Blume–Emery–Griffiths model on the star lattice, with J₁, J₂, J₃, K₁, h and D

The infinite star lattice has sites (0,−5), (−5,0), (5,0), (3,1), (1,3), (0,5), repeated with periods (4,4) and (−4,8), with metric R² = x² + xy + y². Each site has a spin S = 0 or ±1, and H = Σ J SᵢSⱼ + Σ K Sᵢ²Sⱼ² + Σ D Sᵢ² − Σ h Sᵢ, counting each pair once, with couplings labelled by symmetry class.

class | R² | example | pairs per site
1 | 3 | (5,0) to (3,1) | 1
2 | 4 | (3,1) to (1,3) | 1/2
3 | 13 | (5,0) to (1,3) | 2

Bound the ground-state energy per site, E₀, for (J₁, J₂, J₃, K₁, h, D) = (12, 2, 2, 6, 1, −1), (5, 5, 2, 5, 25, 5), (4, −1, −1, 1, 2, 1) and (4, 3, 3, −2, 12, 2).

With spatial averages M = ⟨S⟩, Q = ⟨S²⟩, C = ⟨SᵢSⱼ⟩ and X = ⟨Sᵢ²Sⱼ²⟩, the energy per site is E = J₁C₁ + (1/2)J₂C₂ + 2J₃C₃ + K₁X₁ − hM + DQ. An inequality that holds in every state of a small cluster can be averaged over all the cluster's symmetry images. That makes it a linear constraint on these moments in any configuration, periodic or not. Below, a, b, c, … are the values on a cluster's sites, in order, and brackets give the classes of their pairs. Each step adds a constraint that the last optimum violates, and minimizes E again. The steps were picked from a wider search, with the final certificate known.

For (12, 2, 2, 6, 1, −1), E = −M − Q + 12C₁ + C₂ + 4C₃ + 6X₁. Term by term, E ≥ −19 at the moments (M, Q, C₁, C₂, C₃, X₁) = (1, 1, −1, −1, −1, 0).
On the pair a (5,0), b (3,1) [in class 1], the integer N = a+b has ⟨N⟩ = 2M and ⟨N²⟩ = 2Q + 2C₁, so N(N−1) ≥ 0 gives L₁ = −M + Q + C₁ ≥ 0. It was −1 at the last optimum; now linear programming gives E ≥ −18 at (0, 1, −1, −1, −1, 0).
On the sites of L₁, ab + a²b² ≥ 0 in all 3² states, so L₂ = C₁ + X₁ ≥ 0. It was −1; now E ≥ −12 at (0, 1, −1, −1, −1, 1).
On the equilateral triangle a (4,−1), b (5,0), c (3,1) [all pairs in class 1], (a+b+c)(a+b+c+1) ≥ 0 gives L₃ = M + Q + 2C₁ ≥ 0. It was −1; now E ≥ −31/3 at (1/3, 1, −2/3, −1, −1, 2/3).
On the sites of L₁, −a² − b² + a²b² ≥ −1 in all 3² states, so L₄ = 1 − 2Q + X₁ ≥ 0. It was −1/3; now E ≥ −9 at (1/4, 3/4, −1/2, −1, −1, 1/2).
On (3,1), (1,3) [in class 2], −a − b + ab ≥ −1 in all 3² states, so L₅ = 1 − 2M + C₂ ≥ 0. It was −1/2; now E ≥ −17/2 at (1/4, 3/4, −1/2, −1/2, −1, 1/2).
On a (4,−1), b (5,0), c (3,1), d (1,3) [ab, ac, bc in class 1; cd in 2; ad, bd in 3], N = 2a+2b+c+d has ⟨N⟩ = 6M and ⟨N²⟩ = 10Q + 16C₁ + 2C₂ + 8C₃, so N(N−1) ≥ 0 gives L₆ = −3M + 5Q + 8C₁ + C₂ + 4C₃ ≥ 0. It was −11/2; now E ≥ −4 at (−1/2, 1/2, 0, −1, −3/4, 0).
On the sites of L₃, −a² − b² − c² + a²b² + a²c² + b²c² ≥ −1 in all 3³ states, so L₇ = 1 − 3Q + 3X₁ ≥ 0. It was −1/2; now E ≥ −10/3 at (0, 2/3, −1/3, −1, 1/12, 1/3).
The certificate is E + 10/3 = 2L₃ + 2L₄ + L₆ + (4/3)L₇, in which no term is negative. From above, a search of periodic cells suggests S = −1 where 4x − y ≡ 4, 8 mod 12; S = +1 for 5, 7; otherwise S = 0 (6-site cell). Per cell SᵢSⱼ sums to −2 over 6, 2 over 3 and −4 over 12 pairs, and the moments are (0, 2/3, −1/3, 2/3, −1/3, 1/3), so E₀ = −10/3.
Relative to the ordering energy (a uniformly random configuration’s energy minus this one’s), 2 + 10/3 = 16/3, the gap went 294%, 275%, 163%, 131%, 106%, 97%, 13%, 0, and dropping one constraint reopens it to 50% (L₃), 13% (L₄), 97% (L₆) or 13% (L₇).

For (5, 5, 2, 5, 25, 5), E = −25M + 5Q + 5C₁ + (5/2)C₂ + 4C₃ + 5X₁. With L₁ to L₇, E ≥ −43/2 at (1, 0, 1, 1, −1, 0).
On (3,1), (a)(a−1) ≥ 0 gives L₈ = −M + Q ≥ 0. It was −1; now E ≥ −127/8 at (1, 1, 1/8, 1, −1, 1).
On (5,0), (3,1), (1,3) [ab in 1; bc in 2; ac in 3], (a+b+c−1)(a+b+c−2) ≥ 0 gives L₉ = 2 − 9M + 3Q + 2C₁ + 2C₂ + 2C₃ ≥ 0. It was −15/4; now E ≥ −55/6 at (2/3, 2/3, 0, 1, 0, 1/3).
On the sites of L₆, N = a+b+c+d has ⟨N⟩ = 4M and ⟨N²⟩ = 4Q + 6C₁ + 2C₂ + 4C₃, so (N−2)(N−3) ≥ 0 gives L₁₀ = 3 − 10M + 2Q + 3C₁ + C₂ + 2C₃ ≥ 0. It was −4/3; now E ≥ −23/3 at (2/3, 2/3, 1, 2/3, −2/3, 1/3).
On the sites of L₁, −ab + a²b² ≥ 0 in all 3² states, so L₁₁ = −C₁ + X₁ ≥ 0. It was −2/3; now E ≥ −131/18 at (5/9, 5/9, 2/9, 1/9, 1/3, 2/9).
The certificate is E + 131/18 = (1/6)L₅ + (13/9)L₇ + 5L₈ + (1/3)L₉ + (5/3)L₁₀ + (2/3)L₁₁. Take S = 0 at (1,−4), (4,−3), (−3,−1), (5,0), (−4,3), (1,3), (0,5), (7,5); otherwise S = +1, with periods (12,0), (0,12) (18-site cell). Per cell SᵢSⱼ sums to 4 over 18, 1 over 9 and 12 over 36 pairs, which matches the optimum, so E₀ = −131/18.
Relative to the ordering energy, 50/9 + 131/18 = 77/6, the gap went 111%, 67%, 15%, 3.0%, 0, and dropping one constraint reopens it to 0.43% (L₅), 5.6% (L₇), 6.0% (L₈), 1.7% (L₉), 15% (L₁₀) or 3.0% (L₁₁). For general couplings the multipliers are (J₂ + 2h − 2J₁ − 12J₃ − 2K₁ − 2D)/6 on L₅, (4J₁ + J₂ − 6J₃ + 4K₁ − h + D)/9 on L₇, J₁ − 5J₃ + K₁ + D on L₈, (J₁ + J₂ + 3J₃ + K₁ − h + D)/3 on L₉, (h − J₁ − J₂ − K₁ − D)/3 on L₁₀ and (6J₃ + h − 4J₁ − J₂ − K₁ − D)/3 on L₁₁. Varying h alone, the proof holds for 49/2 ≤ h ≤ 26. Below 49/2 the structure is beaten by S = +1 where x + y ≡ 0, 3, 5 mod 8; otherwise S = 0 (12-site cell), with moments (1/2, 1/2, 1/6, 1/6, 1/6, 1/6). Above 26 it is beaten by S = 0 where x + y ≡ 3 mod 4; otherwise S = +1 (6-site cell), with moments (2/3, 2/3, 1/3, 1/3, 1/2, 1/3).

For (4, −1, −1, 1, 2, 1), E = −2M + Q + 4C₁ − (1/2)C₂ − 2C₃ + X₁. With L₁ to L₁₁, E ≥ −23/6 at (1/3, 1, −2/3, 1, 1, 1).
On (4,−1), (5,0), (1,3) [ab in 1; ac, bc in 3], (a+b−c)(a+b−c−1) ≥ 0 gives L₁₂ = −M + 3Q + 2C₁ − 4C₃ ≥ 0. It was −8/3; now E ≥ −5/2 at (1/3, 1, −2/3, 1, 1/3, 1).
On the sites of L₃, (a+b+c)(a+b+c−1) ≥ 0 gives L₁₃ = −M + Q + 2C₁ ≥ 0. It was −2/3; now E ≥ −3/2 at (11/17, 1, −3/17, 1, 1/2, 1).
On (4,−1), (5,0), (3,1), add these lines, whose means follow the arrows:
  −(a + b + c) → −3M
  −(a² + b² + c²) → −3Q
  ab + ac + bc → 3C₁
  a²b² + a²c² + b²c² → 3X₁
Over 3³ states the least sum is −2, so L₁₄ = 2 − 3M − 3Q + 3C₁ + 3X₁ ≥ 0. It was −8/17, but (1/3, 1, −1/3, 1, 1/2, 1) still reaches −3/2.
On the sites of L₆, N = a+b+c−d has ⟨N⟩ = 2M and ⟨N²⟩ = 4Q + 6C₁ − 2C₂ − 4C₃, so N(N−1) ≥ 0 gives L₁₅ = −M + 2Q + 3C₁ − C₂ − 2C₃ ≥ 0. It was −4/3; now E ≥ −5/6 at (1/3, 1, −1/3, −1/3, 1/2, 1).
On a (4,−1), b (5,0), c (3,1), d (1,3), add:
  d − c − 2(a + b) → −4M
  2(a² + b²) + d² − c² → 4Q
  6ab + 3(ac + bc) → 12C₁
  −2cd → −2C₂
  −4(ad + bd) → −8C₃
  a²c² + b²c² → 2X₁
Over 3⁴ states the least sum is −2, so L₁₆ = 1 − 2M + 2Q + 6C₁ − C₂ − 4C₃ + X₁ ≥ 0. It was −1/3; now E ≥ −3/4 at (5/12, 3/4, −1/6, −1/6, 3/8, 2/3).
The certificate is E + 3/4 = (1/8)L₁₂ + (3/8)L₁₃ + (1/4)L₁₄ + (1/4)L₁₅ + (1/4)L₁₆. Take S = −1 at (0,−5), (7,0), (15,1), (1,3); S = +1 at (1,−21), (0,−17), (1,−9), (−17,0), (−5,0), (17,0), (−9,1), (3,1), (0,5), (0,19); otherwise S = 0, with periods (4,4), (24,−24) (24-site cell). Per cell SᵢSⱼ sums to −4 over 24, −2 over 12 and 14 over 48 pairs, and the moments are (1/4, 7/12, −1/6, −1/6, 7/24, 1/3), so E₀ = −3/4.
Relative to the ordering energy, 10/9 + 3/4 = 67/36, the gap went 166%, 94%, 40%, 40%, 4.5%, 0, and dropping one constraint reopens it to 4.5% (L₁₂), 4.5% (L₁₃), 7.8% (L₁₄), 4.5% (L₁₅) or 4.5% (L₁₆). The simpler choice of S = −1 where x ≡ 1 mod 4; S = +1 for 3; otherwise S = 0 (6-site cell) has moments (0, 2/3, −1/3, −2/3, 1/3, 1/3), so the certificate's nonzero term is L₁₅ = 1/3, and it lies (1/4)·(1/3) = 1/12 above the lower bound.

For (4, 3, 3, −2, 12, 2), E = −12M + 2Q + 4C₁ + (3/2)C₂ + 6C₃ − 2X₁. With L₁ to L₁₆, E ≥ −803/83 at (23/83, 1, 1/83, −22/83, −1, 1).
On (5,0), (1,3) [in class 3], (a+b)(a+b−1) ≥ 0 gives L₁₇ = −M + Q + C₃ ≥ 0. It was −23/83; now E ≥ −236/27 at (23/81, 1, −1/9, −32/81, −58/81, 1).
On the sites of L₁₇, −a − b + ab ≥ −1 in all 3² states, so L₁₈ = 1 − 2M + C₃ ≥ 0. It was −23/81; now E ≥ −811/106 at (16/53, 1, −14/53, −21/53, −21/53, 1).
On the sites of L₉, a² + b² + ab + ac + bc − a²b² ≥ 0 in all 3³ states, so L₁₉ = 2Q + C₁ + C₂ + C₃ − X₁ ≥ 0. It was −3/53; now E ≥ −943/124 at (19/62, 1, −17/62, −21/62, −12/31, 1).
On the sites of L₁₆, add:
  −2(a + b + c + d) → −8M
  2c² + a² + b² → 4Q
  2(ab + ac + bc) → 6C₁
  2cd → 2C₂
  2(ad + bd) → 4C₃
  −(a²c² + b²c²) → −2X₁
Over 3⁴ states the least sum is −2, so L₂₀ = 1 − 4M + 2Q + 3C₁ + C₂ + 2C₃ − X₁ ≥ 0. It was −36/31; now E ≥ −61/10 at (1/5, 1, 1/5, −3/5, −3/5, 1).
The certificate is E + 61/10 = (1/10)L₅ + (33/10)L₁₈ + (1/10)L₁₉ + (13/10)L₂₀ + (4/5)(1 − Q) + (3/5)(1 − X₁). Take S = −1 at (−4,−9), (−3,−8), (0,−5), (5,−5), (−1,−3), (4,−3), (−7,0), (7,0), (−9,1), (8,1), (−4,3), (1,3), (11,4), (−5,5), (0,5), (5,7), (3,8), (5,12); otherwise S = +1, with periods (−8,16), (20,8) (48-site cell). Per cell SᵢSⱼ sums to 8 over 48, −12 over 24 and −48 over 96 pairs, and the moments are (1/4, 1, 1/6, −1/2, −1/2, 1), so −61/10 ≤ E₀ ≤ −73/12. The gap, (1/10)·(1/6) = 1/60, comes from L₁₉ = 1/6. The search did not close it.
Relative to the ordering energy, 4/9 + 73/12 = 235/36, the gap went 55%, 41%, 24%, 23%, 0.26%, and dropping one constraint widens it to 1.3% (L₅), 24% (L₁₈), 1.3% (L₁₉) or 23% (L₂₀). The simpler choice of S = −1 where x − y ≡ 1, 2 mod 9; otherwise S = +1 (18-site cell) has moments (1/3, 1, 1/9, −1/3, −1/3, 1), so the certificate's nonzero term is L₁₉ = 4/9, and it lies (1/10)·(4/9) = 2/45 above the lower bound.

The searches whose results were kept took 0.5 s.